Moment hierarchy for the spin-1/2 XYZ model on the tetragonal lattice, J = (1, 0.3), η = 0.5, Δ = −0.3

Spins 1/2 with Pauli matrices X, Y, Z sit on the infinite tetragonal lattice (square layers in a simple stack). Its 3D cell has one site (A), and A(1,0,0) is A shifted by (1,0,0) cells. Each cell's three bonds form two symmetry classes:
class 1, J₁ = 1: A–A(1,0,0), A–A(0,1,0) (in a layer, making sheets)
class 2, J₂ = 0.3: A–A(0,0,1) (between layers, making chains)
H = Σ J (XᵢXⱼ + η YᵢYⱼ + Δ ZᵢZⱼ) counts each bond once, with η = 0.5 and Δ = −0.3. Bound the ground-state energy per site, e.

Bounds and proved ranges are rounded outwards (lower ends down, upper ends up), and a tiny safety margin can shift even round values. Gaps and percentages come from the printed numbers.

Let x₁, x₂ be the means of ⟨XX⟩ over each class, y₁, y₂ those of ⟨YY⟩ over each class and z₁, z₂ those of ⟨ZZ⟩ over each class. Then e = 2x₁ + 0.3 x₂ + y₁ + 0.15 y₂ − 0.6 z₁ − 0.09 z₂. Squares give a first bound. Products are symmetrized, so that anticommuting strings cancel, and a string outside H is bounded by ±1.
Call A site 0 and A(1,0,0), A(−1,0,0), A(0,1,0), A(0,−1,0), A(0,0,1), A(0,0,−1) sites 1 to 6, with T₁ = X₀X₁+X₀X₂+X₀X₃+X₀X₄, T₂ = X₀X₅+X₀X₆, T₃ = Y₀Y₁+Y₀Y₂+Y₀Y₃+Y₀Y₄, T₄ = Y₀Y₅+Y₀Y₆, T₅ = Z₀Z₁+Z₀Z₂+Z₀Z₃+Z₀Z₄ and T₆ = Z₀Z₅+Z₀Z₆. For V = 4.92 + T₁ + 0.28 T₂ + 0.47 T₃ + 0.11 T₄ − 0.2 T₅ − 0.03 T₆,
  0 ≤ V² = 24.2064 + 9.84 T₁ + 2.7552 T₂ + 4.6248 T₃ + 1.0824 T₄ − 1.968 T₅ − 0.2952 T₆ + T₁² + 0.56 T₁T₂ + 0.94 T₁T₃ + 0.22 T₁T₄ − 0.4 T₁T₅ − 0.06 T₁T₆ + 0.0784 T₂² + 0.2632 T₂T₃ + 0.0616 T₂T₄ − 0.112 T₂T₅ − 0.0168 T₂T₆ + 0.2209 T₃² + 0.1034 T₃T₄ − 0.188 T₃T₅ − 0.0282 T₃T₆ + 0.0121 T₄² − 0.044 T₄T₅ − 0.0066 T₄T₆ + 0.04 T₅² + 0.012 T₅T₆ + 0.0009 T₆².
On average T₁ = 4x₁, T₂ = 2x₂, T₃ = 4y₁, T₄ = 2y₂, T₅ = 4z₁, T₆ = 2z₂, T₁² ≤ 16, T₁T₂ ≤ 8, T₁T₃ = −4z₁, T₁T₄ = 0, T₁T₅ = −4y₁, T₁T₆ = 0, T₂² ≤ 4, T₂T₃ = 0, T₂T₄ = −2z₂, T₂T₅ = 0, T₂T₆ = −2y₂, T₃² ≤ 16, T₃T₄ ≤ 8, T₃T₅ = −4x₁, T₃T₆ = 0, T₄² ≤ 4, T₄T₅ = 0, T₄T₆ = −2x₂, T₅² ≤ 16, T₅T₆ ≤ 8 and T₆² ≤ 4, so 40.112 x₁ + 5.5236 x₂ + 20.0992 y₁ + 2.1984 y₂ − 11.632 z₁ − 0.7136 z₂ ≥ −50.1496.
Multiplying by 0.04975 gives e ≥ −2.49495 + R, with the remainder R = 0.00443 x₁ + 0.02521 x₂ + 0.00007 y₁ + 0.04063 y₂ − 0.02131 z₁ − 0.0545 z₂ (rounded away from zero). Since x₁ ≥ −1, x₂ ≥ −1, y₁ ≥ −1, y₂ ≥ −1, z₁ ≤ 1 and z₂ ≤ 1, R ≥ −0.14615. So e ≥ −2.6411.

Any state bounds e from above. These repeat a unit along the given cell vectors, perhaps with commuting or disjoint gates on top, so that interval arithmetic can evaluate them on the infinite lattice.
optimized unit | repeated by | e ≤
two unentangled spins | (1,1,0) (1,0,1) (0,1,1) | −2.3 + 10⁻⁶
two spins with 6 commuting gates exp(−iθSᶻSᶻ), one a bond, in local axes | (1,1,0) (1,0,1) (0,1,1) | −2.3057
one 16-site cluster | (2,−1,−1) (1,2,1) (0,2,−2) | −2.3041
one 14-site cluster joined by two 4-site and one 3-site gate | (2,−1,1) (1,2,−1) (1,−1,−2) | −2.3055

The matrix ⟨P†Q⟩ over any list of operators is positive semidefinite in every state. A ground state averaged over symmetries keeps its energy, so entries can be equated under translations and 16 point operations, and many vanish or coincide by spin symmetries and time reversal. Optimizing over the remaining entries, or moments, is a semidefinite program, whose dual certificate is verified in interval arithmetic. The list is centred on A, with 1 included, and reach is the sum of an operator's sites' distances from the centre, in bonds. For example, with A, A(1,0,0), A(0,0,1), A(−1,0,0) as sites 0 to 3, the matrix's real part includes
P \ Q | X₀ | X₁ | X₂ | iZ₀Y₂ | iZ₀Y₃
X₀ | 1 | x₁ | x₂ | y₂ | y₁
X₁ | x₁ | 1 | ⟨X₁X₂⟩ | 0 | 0
X₂ | x₂ | ⟨X₁X₂⟩ | 1 | −z₂ | 0
iZ₀Y₂ | y₂ | 0 | −z₂ | 1 | ⟨Y₂Y₃⟩
iZ₀Y₃ | y₁ | 0 | 0 | ⟨Y₂Y₃⟩ | 1

rung | operators added (how many) | moments | e ≥ | relative gap to −2.3057 | seconds
1 | X, Y, Z to reach 1 (21); H's own bond strings to reach 1 (18) | 18 | −2.3153 | 0.42% | <0.1
2 | X, Y, Z to reach 2 (75) | 63 | −2.3153 | 0.42% | <0.1
3 | other Pauli strings on bonds to reach 1 (36) | 63 | −2.3085 | 0.12% | <0.1
4 | products of spins two steps apart to reach 2 (297) | 639 | −2.3072 | 0.065% | 0.9
5 | three-spin products to reach 2 (405) | 639 | −2.3064 | 0.030% | 0.8
6 | X, Y, Z to reach 3 (189); H's own bond strings to reach 3 (108); other Pauli strings on bonds to reach 3 (216); three-spin products to reach 3 (1215) | 3774 | −2.3062 | 0.022% | 61
Three-spin products live on connected triples.

Starting from rung 5's −2.3064, each group of operators is either dropped or extended by one shell, and the extensions' gains were used to choose rung 6:
operators | e ≥ if dropped | next reach (how many) | moments | e ≥ if extended
X, Y, Z | −2.3064 | 3 (189) | 1824 | −2.3063
H's own bond strings | −2.3064 | 3 (108) | 1314 | −2.3063
other Pauli strings on bonds | −2.3064 | 3 (216) | 1491 | −2.3063
products of spins two steps apart | −2.3075 | not run | – | –
three-spin products | −2.3072 | 3 (1215) | 2112 | −2.3063

Rung 6 raises the −2.6411 worked out above to −2.3062, with a separate certificate that isn't printed. So −2.3062 ≤ e ≤ −2.3057. Diagonalizing 16 sites with periods (2,2,0) (2,−1,1) (1,−1,−2) gives an uncertified −2.3065, which the lower bound rules out for the infinite lattice. Minimizing and maximizing a mean under rung 5 and e ≤ −2.3057 bounds it too.
symmetry-averaged mean | rung 6, uncertified | best trial state | proved range
x₁ | −0.997 | −0.998 | ≤ −0.994
x₂ | −0.996 | −0.997 | ≤ −0.992
y₁ | −0.030 | −0.028 | not run
y₂ | −0.008 | −0.007 | not run
z₁ | −0.029 | −0.028 | not run
z₂ | −0.007 | −0.007 | −0.020 to 0.005
XX on A–A(1,1,0) (2 steps) | 0.996 | not run | ≥ 0.992
XX on A–A(1,0,1) (2 steps) | 0.996 | not run | ≥ 0.992
XX on A–A(1,1,1) (3 steps) | −0.996 | not run | ≤ −0.991
XX on A–A(2,1,0) (3 steps) | −0.996 | not run | not run
XX on A–A(2,1,1) (4 steps) | 0.996 | not run | not run

At other values of Δ, rung 5 and a state with commuting gates, its repeating unit and angles chosen afresh for each row, give these bounds, beside some of the rung's uncertified means:
Δ | e ≥ | e ≤ | relative gap | z₁ | z₂ | XX on A–A(1,1,0)
−0.9 | −2.3359 | −2.3229 | 0.56% | 0.11 | 0.06 | 0.95
−0.7 | −2.3073 | −2.3057 | 0.069% | 0.04 | 0.01 | 0.99
−0.5 | −2.3001 | −2.2999 | 0.0087% | 0.00 | 0.00 | 1.00
−0.1 | −2.3248 | −2.3229 | 0.082% | −0.06 | −0.01 | 0.98
0.1 | −2.3555 | −2.3511 | 0.19% | −0.09 | −0.02 | 0.97
0.5 | −2.4572 | −2.4388 | 0.75% | −0.16 | −0.04 | 0.90